Sum-rule bounds on the frontier π polarizability of the tetracyanoquinodimethane radical anion

The tetracyanoquinodimethane radical anion, C₁₂H₄N₄⁻, has the SMILES N#CC(C#N)=C1C=CC(=C(C#N)C#N)C=C1 when neutral, whose order numbers its heavy atoms. It is held planar, with these (y, z) in Å and their images under y → −y and z → −z: N1 (−2.21, 4.21), C2 (−1.21, 3.61), C3 (0, 2.87), C6 (0, 1.44), C7 (1.21, 0.69). Hydrogens lie on the outer bisectors, with C–H = 1.09 Å. Ĥ is the Coulomb Hamiltonian of 17 π electrons (88 more are frozen) in 11 orbitals: π₁² π₂² π₃² π₄² π₅² π₆² π₇² π₈² π₉¹ of Hartree–Fock (ROHF) in 6-31G, and the lowest 2 of the 7 virtual π combinations closest to the STO-3G space. Its rounded integrals define a finite-basis problem, not the continuum one. Energies are in Eh, with totals counted from E(ROHF) = −674.265 Eh. The spin-averaged Fock levels are π₁ −0.471 (11% each on C10 and C3), π₂ −0.452 (13% each on C10 and C3), π₃ −0.399, π₄ −0.376, π₅ −0.376, π₆ −0.297 (18% each on C6 and C9), π₇ −0.270, π₈ −0.193 (24% each on C10 and C3), π₉ −0.031 (18% each on C10 and C3), π₁₀ 0.305 (27% each on C6 and C9) and π₁₁ 0.321. Percentages are uncertified weights of orbitals on atoms and, below, of vectors in excitations i → a of the ROHF determinant (only the largest are listed).

ψ is the lowest of 1361 ²B₂g states (in D₂h). An excited state n, at ω above it, has strength s = |⟨n|Z|ψ⟩|², where Z sums the electrons' coordinates. Bound α_zz = 2Σs/ω, and likewise α_yy, in atomic units, from the sums m_k = Σsωᵏ, which are expectation values in ψ, and a sharp floor under ω. Bounds are rounded outwards. Widths are taken from the printed bounds; other table entries, intermediate steps and diagnostics use unrounded values.

Z takes ψ into 1376 excited ²B₃u states, as 61% π₈ → π₉, 20% π₉ → π₁₀ and 8.4% π₇ → π₁₁. The lowest (90% π₈ → π₉) has ω ≥ Δ = 0.083. Both ψ and Δ come from an untimed diagonalization, and are then verified. The sums are m₀ = 23.0160, m₁ = 4.15690, m₂ = 1.22011 and m₃ = 0.549663. Putting every ω at Δ gives Unsöld's α_zz ≤ 2m₀/Δ = 46.032/0.083 ≈ 555. The mean is a₁ = m₁/m₀ = 0.18061, so by convexity α_zz ≥ 46.032/0.18061 ≈ 254. With the variance b₁² = m₂/m₀ − a₁² ≈ 0.020392, the worst case is a 2×2 matrix with elements a₁, b₁ and a* that has one level at Δ. That needs a* = 0.083 + 0.020392/(0.18061 − 0.083) ≈ 0.2919, so α_zz ≤ 46.032/(0.18061 − 0.020392/0.2919) ≈ 416. From m₃ the true element is a₂ ≈ 0.5210, and 46.032/(0.18061 − 0.020392/0.5210) ≈ 325 is a lower bound again. In general the sums through m_2k fix k Lanczos steps, and α_zz = 2m₀/(a₁ − b₁²/(a₂ − b₂²/…)). As the derivatives of 1/ω alternate in sign, this is too low when cut off after a_k (Gauss), and too high when closed by the a* that puts a pole at Δ (Radau):
k | a_k | b_k | a* | α_zz ≥ | ≤ | width/middle
1 | 0.1806 | 0.1428 | 0.2919 | 254 | 416 | 48%
2 | 0.5210 | 0.3654 | 0.6658 | 325 | 394 | 19%
3 | 1.072 | 0.5108 | 0.7259 | 356 | 386 | 8.1%
4 | 1.113 | 0.5307 | 0.8108 | 370 | 383 | 3.5%
5 | 1.240 | 0.6807 | 1.162 | 376.6 | 381.8 | 1.4%
6 | 1.505 | 0.6985 | 1.506 | 379.9 | 381.7 | 0.47%
7 | 2.162 | 0.9108 | 1.346 | 380.96 | 381.56 | 0.16%
8 | 2.272 | 1.214 | 1.675 | 381.24 | 381.53 | 0.076%
9 | 2.743 | 1.134 | 1.287 | 381.36 | 381.50 | 0.037%

The 9 steps take 18 ms. At k = 2, Gauss puts the rounded strengths 20.32 at 0.129 and 2.69 at 0.573, and Radau 13.94 at 0.083, 8.77 at 0.308 and 0.31 at 0.976. The uncertified spectrum's main lines are 12.5 at 0.083 (90% π₈ → π₉), 6.87 at 0.212 (81% π₉ → π₁₀) and 2.15 at 0.399 (55% π₇ → π₁₁). Radau's pole at Δ gives 85% of its bound, and the real level 78% of α_zz. The upper side has 18% of the unrounded slack. The oscillator strengths sum to 2m₁ = 8.31, against 17 active electrons.

Y takes ψ into 1354 excited ²Au states, as 28% π₇ → π₁₀, 20% π₅ → π₉ and 19% π₆ → π₁₁. The lowest (83% π₉ → π₁₁) has ω ≥ Δ = 0.226. Here m₀ = 5.934, so α_yy ≤ 11.87/0.226 ≈ 52.6, and then:
k | a_k | b_k | a* | α_yy ≥ | ≤ | width/middle
1 | 0.4177 | 0.1221 | 0.3038 | 28.4 | 32.2 | 13%
2 | 0.6849 | 0.3759 | 0.5967 | 29.97 | 30.88 | 3.0%
3 | 1.016 | 0.4677 | 0.7471 | 30.40 | 30.65 | 0.82%
4 | 1.232 | 0.4770 | 0.6955 | 30.522 | 30.586 | 0.21%

By each table's last row, the difference α_zz − α_yy lies in [350.774, 350.978], and its sign is settled at k = 1. At a frequency ν < 0.083, 2/ω becomes 1/(ω − ν) + 1/(ω + ν). At k = 9, the ν² coefficient of α_zz lies in [44634, 44819], and α_zz(ν) in:
ν | k = 1 | k = 2 | k = 9
0.025 | [259, 454] | [337, 428] | [411.93, 412.22]
0.05 | [276, 632] | [381, 587] | [553.6, 555.3]
0.075 | [307, 2100] | [488, 1893] | [1658, 1716]